The equation of state of the depleted Kondo model on the martini lattice

Spin-½ electrons move on an infinite two-dimensional lattice with sites A, B, C and D in each cell. Each site i of kind A also has a localized spin ½, labelled i′. Each cell's bonds, with the far end's cell offset in brackets, are of two types:
  α (spokes): A–B, C–A(1,0), D–A(0,1), with t = 1
  β (triangles): B–C, B–D, C–D, with t = 0.5
Each site has three bonds.

  H = −Σ_bonds t T_ij + Σ_sites J_K S_i·S_i′,

with T_ij = Σ_σ (c†_iσ c_jσ + h.c.), n_i = n_i↑ + n_i↓ and S_i the spin at i. Here J_K = 6 on A; J_K = 0 on B, C and D. Let e(n) be the ground-state energy per site at n electrons per site. What do bounds on it prove about the chemical potential, the charge gap at n = 1 and phase separation?

Bounds are rounded outwards (lower ones down, upper ones up), and the lines' intercepts down. Percentages come from the printed numbers.

Lower bounds come from Anderson's argument. In a symmetry-averaged state equivalent terms have equal means, so one cell of H − μ Σ n_i has the same mean as any cluster operator h with the same total coefficient for each type of term. That mean is at least the lowest level of h over all particle numbers. The equivalent sites are B ~ C ~ D. The coefficients are optimized on the sites A00 B00 C00, and then on A00 B00 C00 D00 A01, there with T_ij and S_i·S_j allowed on further pairs, in 0.3 s a point. Sites are named by position, so B10 is site B of cell (1,0). Upper bounds are from mean-field states or strips in matrix-product states of bond dimension up to 64. The gap between the two is given relative to the energy that the upper bound gains over uncorrelated sites, filled at random so as to minimize just the on-site terms.

At n = 1, with sites numbered from 1 as listed, the coefficients on three sites, at μ = 0, round to
  h = −3 T_12 − 1.5 T_23 + 6 S_1·S_1′.
With 0, 1, 2, … electrons the lowest levels are about 0.00, −6.08, −7.88, −8.998, −7.88, −6.08, 0.00. The proved minimum gives e ≥ −8.9985/4 ≥ −2.250.

The table's other lower bounds, including all those on 5 sites, come from separate certificates that are not shown. Unless stated otherwise, what follows uses the better lower bound in each row. Each certificate holds at every density, as a line of slope μ below e(n).
n | lower bound, 3 sites | lower bound, 5 sites | upper bound | uncorrelated sites | gap | the better bound's line
1/4 | −1.304 | −1.277 | −1.274 | −1.125 | 2.0% | −0.017 − 5.042n
1/2 | −1.764 | −1.722 | −1.523 | −1.125 | 50% | −1.144 − 1.157n
3/4 | −2.041 | −1.959 | −1.648 | −1.125 | 59% | −1.296 − 0.884n
1 | −2.250 | −1.944 | −1.652 | −1.125 | 55% | −2.228 + 0.284n
5/4 | −2.041 | −1.842 | −1.537 | −1.125 | 74% | −2.745 + 0.722n
3/2 | −1.764 | −1.652 | −1.412 | −1.125 | 84% | −2.824 + 0.781n
7/4 | −1.304 | −1.276 | −1.273 | −1.125 | 2.0% | −10.114 + 5.05n
Exactly, e(0) = 0 and e(2) = 0.

Since e is convex, its slopes on either side of n lie between those of any chords to a lower and a higher density. The best chords give:
  n = 1/4: μ ≥ (−1.277 − 0)/0.25 ≥ −5.11 and μ ≤ (−1.523 + 1.277)/0.25 ≤ −0.98
  n = 1/2: μ ≥ (−1.722 + 1.274)/0.25 ≥ −1.80 and μ ≤ (−1.652 + 1.722)/0.5 ≤ 0.14
  n = 3/4: μ ≥ (−1.959 + 1.274)/0.5 ≥ −1.37 and μ ≤ (−1.273 + 1.959) ≤ 0.69
  n = 1: μ ≥ (−1.944 + 1.523)/0.5 ≥ −0.85 and μ ≤ (−1.273 + 1.944)/0.75 ≤ 0.90
  n = 5/4: μ ≥ (−1.842 + 1.648)/0.5 ≥ −0.39 and μ ≤ (−1.273 + 1.842)/0.5 ≤ 1.14
  n = 3/2: μ ≥ (−1.652 + 1.652)/0.5 ≥ 0.00 and μ ≤ (−1.273 + 1.652)/0.25 ≤ 1.52
  n = 7/4: μ ≥ (−1.276 + 1.412)/0.25 ≥ 0.54 and μ ≤ (0 + 1.276)/0.25 ≤ 5.11
The charge gap at n = 1, the jump of the slope, is at most 0.90 + 0.85 = 1.75. Chords cannot show that it is positive.

If two densities coexist, e is linear between them. That rules out these pairs, and any that enclose them:
  0 and 1/2: mixed with weights 1/2 and 1/2, they have energy at least −0.861, but e(1/4) ≤ −1.274;
  1/4 and 1: mixed with weights 2/3 and 1/3, they have energy at least −1.500, but e(1/2) ≤ −1.523;
  1/2 and 7/4: mixed with weights 3/5 and 2/5, they have energy at least −1.544, but e(1) ≤ −1.652;
  3/2 and 2: mixed with weights 1/2 and 1/2, they have energy at least −0.826, but e(7/4) ≤ −1.273.

At a given μ the density minimizes e − μn. A line a + sn and a trial value Φ of e − μn then require a + (s − μ)n ≤ Φ.
  At μ = −3 the state with n = 1/4 reaches −0.524, so n ≥ (−0.524 + 0.017)/(−5.042 + 3) ≥ 0.24 and n ≤ (−0.524 + 1.144)/(−1.157 + 3) ≤ 0.34.
  At μ = −1 the state with n = 1/4 reaches −1.024, so n ≥ (−1.024 + 0.017)/(−5.042 + 1) ≥ 0.24 and n ≤ (−1.024 + 2.228)/(0.284 + 1) ≤ 0.94.
  At μ = 1 the state with n = 7/4 reaches −3.023, so n ≥ (−3.023 + 2.228)/(0.284 − 1) ≥ 1.11 and n ≤ (−3.023 + 10.114)/(5.05 − 1) ≤ 1.76.
  At μ = 3 the state with n = 7/4 reaches −6.523, so n ≥ (−6.523 + 2.824)/(0.781 − 3) ≥ 1.66 and n ≤ (−6.523 + 10.114)/(5.05 − 3) ≤ 1.76.